Which solvable potential comes closest to the Buckingham polarization potential?

In the continuum in three dimensions, H = −∇² + V(r) (ħ = 1, mass ½), with V(r) = −300/(1 + r²)². With n radial nodes, bound the levels (n = 2, ℓ = 1), (n = 3, ℓ = 0), (n = 0, ℓ = 6) and (n = 2, ℓ = 3) by pointwise comparison with solvable potentials. Errors, in brackets, are relative to the binding energy.

Bounds are rounded outwards (lower ones down, upper ones up). Errors and the gap come from the printed numbers.

Let U be V plus the centrifugal term. If U − W ≥ c everywhere, min–max puts each level above c plus W's level, and U − W ≤ c puts it below. Each c is proved in interval arithmetic, for rounded parameters. Only some of the forms tried are listed. On each side the last is the best, leaving aside any that barely improves on a simpler one. Errors are measured from the middle of the node count's interval.

For n = 2, ℓ = 1, U = −300/(1 + r²)² + 2/r², and a validated node count gives −72.337 < E < −72.336.
- The Pöschl–Teller form, W = α²s(s − 1)/sinh²(αr) − α²b(b + 1) sech²(αr), has the level −α²(b − s − 2n)² if b > s + 2n. With α = 1.4, s = 1.97 and b = 11.5: W = 3.745364/sinh²(1.4r) − 281.75 sech²(1.4r) and U − W ≥ −13.262, tightest at r ≈ 0.23 and 1.1. Adding −(1.4·5.53)² ≈ −59.939 gives E ≥ −73.21 (1.2%).
- The Kratzer form, W = s(s − 1)/r² − b/r, has the level −b²/(2n + 2s)². With s = 5.63 and b = 181: W = 26.0669/r² − 181/r and U − W ≤ 83.78, tightest at r ≈ 0.32 and 1.2. Adding −(181/15.26)² ≈ −140.69 gives E ≤ −56.9 (21%).
- Pöschl–Teller, with α = 1.3, s = 2 and b = 12.5: W = 3.38/sinh²(1.3r) − 285.1875 sech²(1.3r) and U − W ≤ 2.77, tightest at r ≈ 0.67. Adding −(1.3·6.5)² ≈ −71.40 gives E ≤ −68.6 (5.2%).
The gap is 6.4%. This is how far the two best curves lie from U:
r | 0.13 | 0.36 | 0.79 | 0.97 | 1.2
probability inside r | 2% | 15% | 51% | 85% | 99%
Pöschl–Teller, below | 2.28 | 0.79 | 0.90 | 0.19 | 0.27
Pöschl–Teller, above | 14.57 | 5.97 | 0.67 | 3.08 | 6.22

For n = 3, ℓ = 0, U = −300/(1 + r²)², and a validated node count gives −53.83 < E < −53.82.
- Pöschl–Teller, with α = 1.4, s = 0.99 and b = 11.6: W = −0.019404/sinh²(1.4r) − 286.4736 sech²(1.4r) and U − W ≥ −13.29, tightest at r ≈ 1.1. Adding −(1.4·4.61)² ≈ −41.65 gives E ≥ −55.0 (2.2%).
- Kratzer, with s = 4.85 and b = 158: W = 18.6725/r² − 158/r and U − W ≤ 69.14, tightest at r ≈ 0.27 and 1.4. Adding −(158/15.7)² ≈ −101.28 gives E ≤ −32.1 (40%).
- Pöschl–Teller, with α = 1.3, s = 1 and b = 12.5: W = −285.1875 sech²(1.3r) and U − W ≤ 1.79, tightest at r ≈ 0.67. Adding −(1.3·5.5)² ≈ −51.12 gives E ≤ −49.3 (8.4%).

For n = 0, ℓ = 6, U = −300/(1 + r²)² + 42/r², and a validated node count gives −31.598 < E < −31.597.
- Pöschl–Teller, with α = 1.4, s = 6.8 and b = 10.8: W = 77.3024/sinh²(1.4r) − 249.7824 sech²(1.4r) and U − W ≥ −0.355, tightest at r ≈ 1.1. Adding −(1.4·4)² ≈ −31.360 gives E ≥ −31.72 (0.39%).
- Kratzer, with s = 9.6 and b = 239: W = 82.56/r² − 239/r and U − W ≤ 123.935, tightest at r ≈ 0.87. Adding −(239/19.2)² ≈ −154.951 gives E ≤ −31.01 (1.9%).
- Pöschl–Teller, with α = 1.4, s = 7 and b = 11.1: W = 82.32/sinh²(1.4r) − 263.2476 sech²(1.4r) and U − W ≤ 1.83, tightest at r ≈ 3.0. Adding −(1.4·4.1)² ≈ −32.948 gives E ≤ −31.11 (1.5%).
- The Eckart form, W = s(s − 1)α²/sinh²(αr) − bα coth(αr), has the level −b²/(2n + 2s)² − α²(n + s)² if b > 2α(n + s)². With α = 0.78, s = 10.7 and b = 331: W = 63.145836/sinh²(0.78r) − 258.18 coth(0.78r) and U − W ≤ 277.689, tightest at r ≈ 0.60. Adding −(331/21.4)² − 8.346² ≈ −308.893 gives E ≤ −31.20 (1.3%).

For n = 2, ℓ = 3, U = −300/(1 + r²)² + 12/r², and a validated node count gives −32.177 < E < −32.176.
- Pöschl–Teller, with α = 1.4, s = 3.96 and b = 11.4: W = 22.974336/sinh²(1.4r) − 277.0656 sech²(1.4r) and U − W ≥ −9.594, tightest at r ≈ 1.1. Adding −(1.4·3.44)² ≈ −23.194 gives E ≥ −32.79 (1.9%).
- Pöschl–Teller, with α = 1.3, s = 4 and b = 12.2: W = 20.28/sinh²(1.3r) − 272.1576 sech²(1.3r) and U − W ≤ 1.49, tightest at r ≈ 0.77. Adding −(1.3·4.2)² ≈ −29.81 gives E ≤ −28.3 (12%).
- Kratzer, with s = 6.8 and b = 194: W = 39.44/r² − 194/r and U − W ≤ 92.34, tightest at r ≈ 0.35 and 1.1. Adding −(194/17.6)² ≈ −121.50 gives E ≤ −29.1 (9.6%).

By these comparisons, the step from (n = 2, ℓ = 1) up to (n = 3, ℓ = 0) is between 13 and 24, which proves their order.